Quantum bond vibrations in the anion of butalene, C₆H₄⁻

In a Su–Schrieffer–Heeger model without Coulomb terms, 7 π electrons in all, each of spin ½, move on 6 carbon atoms, bonded along 1–2–3–4–5–6–1, 3–6. The one-electron matrix h has −t on each of the 7 bonds, and each t is the coordinate of its own untruncated oscillator, with the potential (t − 1)²/κ and the quantum ω. In units of an unstrained bond's hopping, κ = 1 and ω = 0.1. Enclose the ground energy E, counted from the free oscillators' zero-point energy.

Bounds are rounded outwards (lower ones down, upper ones up), and both terms of a bond's energy are rounded so as to lower it. The tables' gaps come from the printed numbers.

At t = 1, det(x + h) = (x − 1)(x + 1)(x² − 2x − 1)(x² + 2x − 1). The occupied Hückel levels are −2.414, −1.000, −0.414, 0.414, the last singly, which before rounding give −7.243. A Lewis structure that doubles 1–6, 2–3, at t = 2, gives E ≤ −2·3 = −6.

At any geometry the electrons' energy is at least −tr|X| + μ, with X = h − μ, and tr|X| ≤ tr(A + XA⁻¹X)/2 for every matrix A > 0. That is quadratic in the t's, so H lies above a set of softened harmonic oscillators. For μ = 0 and a diagonal A, each atom adds −A/2. A bond gains −ct², with c the mean of 1/A on its two atoms, and its ground energy is −c/(1 − κc) + (ω/2)(√(1 − κc) − 1).
A = 2.5, as in McClelland's bound, gives E ≥ −6·1.25 − 7(0.6667 + 0.0113) = −12.246. Better, take A = 2.4 on the four atoms with two bonds and 2.8 on the two atoms with three bonds:
two bonds of type 2–2: c = 5/12, 1 − κc = 7/12, energy −0.7143 − 0.0119
four bonds of type 2–3: c = 65/168, 1 − κc = 103/168, energy −0.6311 − 0.0109
one bond of type 3–3: c = 5/14, 1 − κc = 9/14, energy −0.5556 − 0.01
So E ≥ −(4·2.4 + 2·2.8)/2 − 2·0.7262 − 4·0.642 − 1·0.5656 = −12.186.

From above, relaxing the bonds to t = 1 + κp, with p the bond order, moves the levels to −3.59, −1.67, −0.76, 0.76, at an elastic cost of 2.030. From the unrounded levels, that determinant gives E ≤ −9.244, and mixing in states with one phonon and one electron–hole pair gives E ≤ −9.280 (10 ms). The tables give upper minus lower bound relative to the upper bound's gain over Hückel, here 2.037. The choice A = |X|, with μ at the Fermi level, makes the inequality exact at one geometry, but here μ lies on the half-filled level, so |X| is singular. The first two rows are worked above, and the last bound is a separate certificate with a full matrix A.
A | E ≥ | gap
a number | −12.246 | 146%
by number of bonds | −12.186 | 143%
optimized (70 ms) | −9.768 | 24%

The optimized A leaves frequencies of 0.06, 0.36, 0.54, 0.57, 0.58, 0.71, 0.80 times ω. Against the determinant it loses 0.524, 68% of that in the potential's minimum and 32% in zero-point energy, while the phonon admixture gains 0.036. Uncertified:
bonds | relaxed t | mean t in the lower bound
1–2, 4–5 | 1.67 | 1.66
1–6, 2–3, 3–4, 5–6 | 1.53 | 1.50
3–6 | 1.16 | 1.20

one change | range of relaxed t | E ≥, optimized A | E ≤ | gap
ω = 0.03 | as above | −9.649 | −9.255 | 20%
ω = 0.3 | as above | −10.092 | −9.341 | 36%
ω = 0.5 | as above | −10.384 | −9.392 | 46%
ω = 1 | as above | −11.019 | −9.493 | 68%
κ = 0.1 | 1.02 to 1.06 | −7.537 | −7.445 | 46%
κ = 0.2 | 1.05 to 1.13 | −7.788 | −7.647 | 35%
κ = 0.3 | 1.07 to 1.19 | −8.033 | −7.850 | 30%
κ = 1.2 | 1.18 to 1.81 | −10.279 | −9.691 | 24%
κ = 1.5 | 1.19 to 2.03 | −11.056 | −10.310 | 24%